A two-dimensional donor with Rashba coupling, in a Zeeman field

In effective atomic units, H = ½p² + (σ_xp_y − σ_yp_x) − ½σ_z − 1/r, with Pauli matrices σ. Enclose E, the lowest level with J_z = L_z + σ_z/2 = 1/2, in the 2D continuum.

Bounds, including intermediate ones, are rounded outwards (lower ones down, upper ones up), and each ε up to which W ≥ 0 is proved is rounded down. Gaps and percentages come from the printed numbers.

Without the attraction, H₀ has the lowest band ½p² − √(p_y² + p_x² + 0.5²). At its minimum the spin makes an angle with the field whose cosine is 0.5, and the energy is E₀ = −1²/2 − 0.5²/2 = −0.625.

Absorbing the coupling into a matrix gauge field costs at most (1 + 1)/2, so the diamagnetic inequality gives E ≥ −2 − 1 − 0.5 = −3.5. Giving 0.33p² to the attraction puts its lowest level in this sector, n = 1/2, at −2/0.66. Then the band of H₀ − 0.33p² starts at −1²/0.68 − 0.34·0.5²/2 ≥ −1.514. Together, E ≥ −4.545. From above, the trial function e^(−λr) with n, m, spin = 1/2, 0, ↑ has ⟨H⟩ = 0.5λ² − 2λ − 0.5, and λ = 2 gives E ≤ −2.5.

To prove E ≥ ε, show that H − ε has no negative eigenvalue. For a share t of the kinetic energy, write H − ε = [t(p² + λ²)/2 − 1/r] + W. The bracket is diagonal in the Sturmians, which are Coulomb functions with the common exponent λ and ⟨1/r⟩ = 1. Its entries are tλn − 1, with n = radial nodes + |m| + ½, so only the first few are negative. If W ≥ 0, then W ≥ WP(PWP)⁻¹PW for any projector P (Aronszajn), and with P on a few Sturmians that leaves a finite matrix. For one function φ, with w = ⟨s, Wφ⟩ on each Sturmian s, the determinant changes sign, so that one negative eigenvalue is lifted, if ⟨φ, Wφ⟩ + Σw²/(tλn − 1) < 0. Sturmians left out of a table have w = 0.

Take t = 0.627, λ = 2.5 and ε = −3.36. Then the band of H₀ − 0.3135p² starts at −1²/0.746 − 0.373·0.5²/2 ≥ −1.38711. That is at least ε + tλ²/2 = −1.400625, so W ≥ 0. For the single Sturmian φ with n, m, spin = 1/2, 0, ↑,
  Wφ = [0.46625/r + 0.235 + (σ_xp_y − σ_yp_x) − ½σ_z]φ.
The table has each operator's element between s and φ at λ = 1. By scaling, w is their sum with the weights 0.235/2.5 = 0.094, 1 and −0.5/2.5 = −0.2, plus 0.46625 for s = φ.
s (n, m, spin) | overlap | σ_xp_y − σ_yp_x | σ_z | w | tλn − 1 | w²/(tλn − 1)
1/2, 0, ↑ | 1/2 | 0 | 1/2 | 0.4133 | −0.21625 | −0.7899
3/2, 0, ↑ | −1/2 | 0 | −1/2 | 0.05300 | 1.35125 | 0.0021
3/2, 1, ↓ | 0 | √2/2 | 0 | 0.7071 | 1.35125 | 0.3700
The last column and ⟨φ, Wφ⟩ = 0.4133 add up to −0.0045 < 0. That lifts the bracket's only negative entry, so E ≥ −3.36.

A mixture φ = Σ c·s does better, at t = 0.6, λ = 2.5 and ε = −3.24. Then the band of H₀ − 0.3p² starts at −1²/0.8 − 0.4·0.5²/2 = −1.3. That covers ε + tλ²/2 = −1.365. With ⟨X⟩ for ⟨s, Xφ⟩ at λ = 2.5,
  w = ⟨s, Wφ⟩ = ·n·c + 0.115⟨1⟩ + ⟨σ_xp_y − σ_yp_x⟩ − 0.5⟨σ_z⟩.
s (n, m, spin) | c | ⟨1⟩ | ⟨σ_xp_y − σ_yp_x⟩ | ⟨σ_z⟩ | w | tλn − 1 | w²/(tλn − 1)
1/2, 0, ↑ | 5 | 1.000 | −0.7071 | 1.000 | 1.408 | −0.25 | −7.930
3/2, 0, ↑ | 0 | −1.000 | 0 | −1.000 | 0.3850 | 1.25 | 0.1186
3/2, 1, ↓ | −1 | −0.6000 | 3.536 | 0.6000 | 1.667 | 1.25 | 2.223
5/2, 0, ↑ | 0 | 0 | 0.7071 | 0 | 0.7071 | 2.75 | 0.1818
5/2, 1, ↓ | 0 | 0.3464 | 0 | −0.3464 | 0.2130 | 2.75 | 0.016
Here Σ cw = 5.373 and the last column sums to −5.391. Their total is negative, so E ≥ −3.24.

Now P takes all Sturmians with n ≤ N. The upper bound is Rayleigh–Ritz's in the same shells, with its own λ, and both are checked in interval arithmetic.
N | functions | λ | t | lower | upper | gap/binding | seconds, given λ
1/2 | 1 | 2.6 | 0.6 | −3.36 | −2.50 | 0.33 | 0.008
3/2 | 3 | 2.5 | 0.608 | −3.2265 | −3.198 | 0.011 | 0.01
5/2 | 5 | 2.7 | 0.558 | −3.22119 | −3.2191 | 8.1e-4 | 0.01
9/2 | 9 | 2.7 | 0.558 | −3.22077627 | −3.2207703 | 2.3e-6 | 0.01
13/2 | 13 | 2.7 | 0.55 | −3.220775366 | −3.220775351 | 5.8e-9 | 0.009
The binding energy obeys 2.595775351 ≤ E₀ − E ≤ 2.595775366, and relative gaps use its lower end. The earlier lower bounds fall short of the best upper one by 11% (diamagnetic inequality), 51% (shared kinetic energy), 5.4% (one-function projection) and 0.74% (mixture).

Perturbation theory from −2 adds −0.5 at first order, and −1 (|m| = 1) at second order. Its total, −3.500, is below the best lower bound by 11% of the binding energy.

At N = 5/2 and λ = 2.7, a small t leaves more Sturmians with tλn < 1, and a large t makes W ≥ 0 fail sooner:
t | 1/(tλ) | W ≥ 0 is proved up to ε = | lower
0.06 | 6.17 | −0.869 | none found
0.1 | 3.70 | −1.033 | none found
0.3 | 1.23 | −1.896 | −3.2259
0.558 | 0.664 | −3.221 | −3.22119
0.77 | 0.481 | −5.010 | −5.01

The best Ritz function's moments (uncertified), with the first trial's in brackets, are ⟨1/r⟩ ≈ 4.30 (4.00), ⟨r⟩ ≈ 0.449 (0.500), ⟨σ_xp_y − σ_yp_x⟩ ≈ −1.41 (0) and ⟨σ_z⟩ ≈ 0.730 (1.00). The weights of abs(m) = 0 and 1 are 0.8649 and 0.1351.

Varying the Zeeman field:
Zeeman field | E₀ | binding at least | at most
0 | −0.5 | 2.3828 | 2.3829
0.25 | −0.53125 | 2.5132 | 2.5133
0.5 | −0.625 | 2.5957 | 2.5958
1 | −1 | 2.6056 | 2.6057
2 | −2 | 2.4564 | 2.4565
So the binding energy isn't monotonic in it.

The sector's lowest level of H + gσ_z is concave in g, and its slope is the mean ⟨σ_z⟩. So the chords between lower bounds at ±g and E ≤ −3.220775351 enclose that mean.
g | lower at g | lower at −g | mean ≥ | ≤
0.1 | −3.148745253 | −3.294651221 | 0.720 | 0.739
0.01 | −3.213486551 | −3.228082624 | 0.7288 | 0.7308
0.002 | −3.219316122 | −3.222235347 | 0.72961 | 0.73000